Rotational levels of ⁶⁹Ga²⁷Al up to J = 80

For the ³Σ⁻ state of ⁶⁹Ga²⁷Al, with electron spin ignored, let ρ = r/(2.457 Å) > 0 be the scaled bond length and z = 1 − 1/ρ. At rotational quantum number J, in cm⁻¹,

H_J = 0.144(−d²/dρ² + J(J + 1)/ρ²) + V, V = 150500z² − 166000z³ − 216000z⁴ − 568000z⁵ + 5400000z⁶.

The constant B = 0.144 belongs to the reduced mass 19.391 u. V was fitted to CCSD(T)/def2-TZVPP energies from 2.20 to 2.94 Å (rms error 1 cm⁻¹ about its unrounded minimum) and made to keep a single well outside that range; the rounded numbers define H_J.

Bound the lowest eigenvalue E(J) for J ≤ 80, and the rotational constant B₀ = 0.144⟨1/ρ²⟩ of the J = 0 state. All claims are about this model, not about experiment.

Bounds, including the coefficients of linear ones, the range of B₀'s percentage change and any figure marked "at least", are rounded outwards (lower ones down, upper ones up). Gaps and percentages come from the printed numbers.

By Sturm's theorem V ≥ 107640(z − 0.0003)² − 0.04 for all z < 1. The right side is Kratzer's potential, 107640/ρ² − 215215.4/ρ + 107575.4. Its 1/ρ² term joins the centrifugal one, leaving a Coulomb problem at any J. With g = 107640/0.144 = 747500.000 and n = ½ + √(g + (J + ½)²),

E(J) ≥ 107640·0.9997²·(1 − g/n²) − 0.04.

At J = 0, n = 865.080968 and E ≥ 124.3; at J = 80, n = 868.820361 and E ≥ 1047.2. The curve 107000z², also under V and with its own g = 743055.556, gives a lower bound β on the next level when n is raised by 1.

Trial functions ρ^p exp(−bρ) have rational moments. For J = 0 take p = 1021.8 and b = 1020, so that (2043.6 − k)⟨zᵏ⁺¹⟩ = (3.6 − 2k)⟨zᵏ⟩ + k⟨zᵏ⁻¹⟩ and ⟨z⟩ = 0.00176, ⟨z²⟩ = 0.000490952, ⟨z³⟩ = 1.630×10⁻⁶, ⟨z⁴⟩ = 7.199×10⁻⁷, ⟨z⁵⟩ = 1.64×10⁻⁹ and ⟨z⁶⟩ = 1.76×10⁻⁹. The kinetic energy is 0.144·1020²/2042.6 = 73.3465 and ⟨V⟩ = 73.8883 − 0.2705 − 0.1555 − 0.0009 + 0.0095. The sum ε, rounded up below, is an upper bound, and with the variance σ² Temple's lower bound is ε − σ²/(β − ε).

J | Kratzer's bound | p | b | ε | σ² | β | Temple's bound
0 | 124.3 | 1021.8 | 1020 | 146.818 | 20.0 | 371.4 | 146.728
20 | 184.6 | 1019.25 | 1017 | 207.085 | 20.2 | 431.5 | 206.994
40 | 359.4 | 1018.4 | 1015 | 381.872 | 20.3 | 605.8 | 381.780
60 | 647.5 | 1015.4 | 1010 | 670.367 | 20.6 | 893.1 | 670.274
80 | 1047.2 | 1012.16 | 1004 | 1071.227 | 20.9 | 1291.7 | 1071.131

At J = 80 the gap between the bounds, relative to the rotational energy 924.4, is 2.6% with Kratzer's curve (200 ms) and 0.010% with Temple's (70 ms, given β). Mixing in the powers ρ^(p−2) to ρ^(p+2) gives [1071.202264, 1071.202307], or 4.7×10⁻⁶% (4 ms, given β, p and b), and with ρ^(p−4) to ρ^(p+4) the gap is 1.1×10⁻⁷% (6 ms). Those nine functions give 146.794073 ≤ E(0) ≤ 146.794074, 207.061738 ≤ E(20) ≤ 207.061739, 381.848188 ≤ E(40) ≤ 381.848189, 670.342915 ≤ E(60) ≤ 670.342916 and 1071.202300 ≤ E(80) ≤ 1071.202301.

H_J is linear in λ = J(J + 1), so E is a minimum of linear functions and concave in λ. It lies above the chord from λ = 0 to 6480, and below the line given by the J = 0 trial function, whose ⟨1/ρ²⟩ is 2040²/(2043.6·2042.6). For all 81 values of J at once,

146.794 + 0.142655λ ≤ E(J) ≤ 146.818 + 0.143564λ.

At J = 40 (λ = 1640) this reads 380.7482 ≤ E ≤ 382.26296. The chord loses 1.1 there, against 22 for Kratzer's curve.

B₀ is the slope at λ = 0, so it lies between the slopes of the chords on either side. The operator is just as well defined for the unphysical λ = ±¼. Thirteen functions give E ≥ 146.7581857741 at λ = −¼, E ≤ 146.7940739142 at 0 and E ≥ 146.8299620368 at ¼, so 0.143552490 ≤ B₀ ≤ 0.143552561. Zero-point motion thus changes the rotational constant of ⁶⁹Ga²⁷Al by −0.3108% to −0.3107%. Dunham's first-order estimate, with ω = 2√(0.144·150500) and a₁ = −166000/150500 − 2, is B + 3B²(1 + a₁)/ω = 0.14355567, too high by at least 3.1×10⁻⁶.

Concavity also makes the rigid rotor E(0) + B₀λ an upper bound. Its certified excess, beside the usual centrifugal estimate (0.144²/150500)λ², is:

J | excess | estimate
20 | [0.024379, 0.024412] | 0.0243045
40 | [0.37196, 0.37209] | 0.37058
60 | [1.85327, 1.85354] | 1.84566
80 | [5.81190, 5.81237] | 5.7855

At J = 80 the estimate is too low by at least 0.026.

Gaps and ratios use the printed bounds unless stated. Intermediate decimals and uncertified values are each rounded from full precision.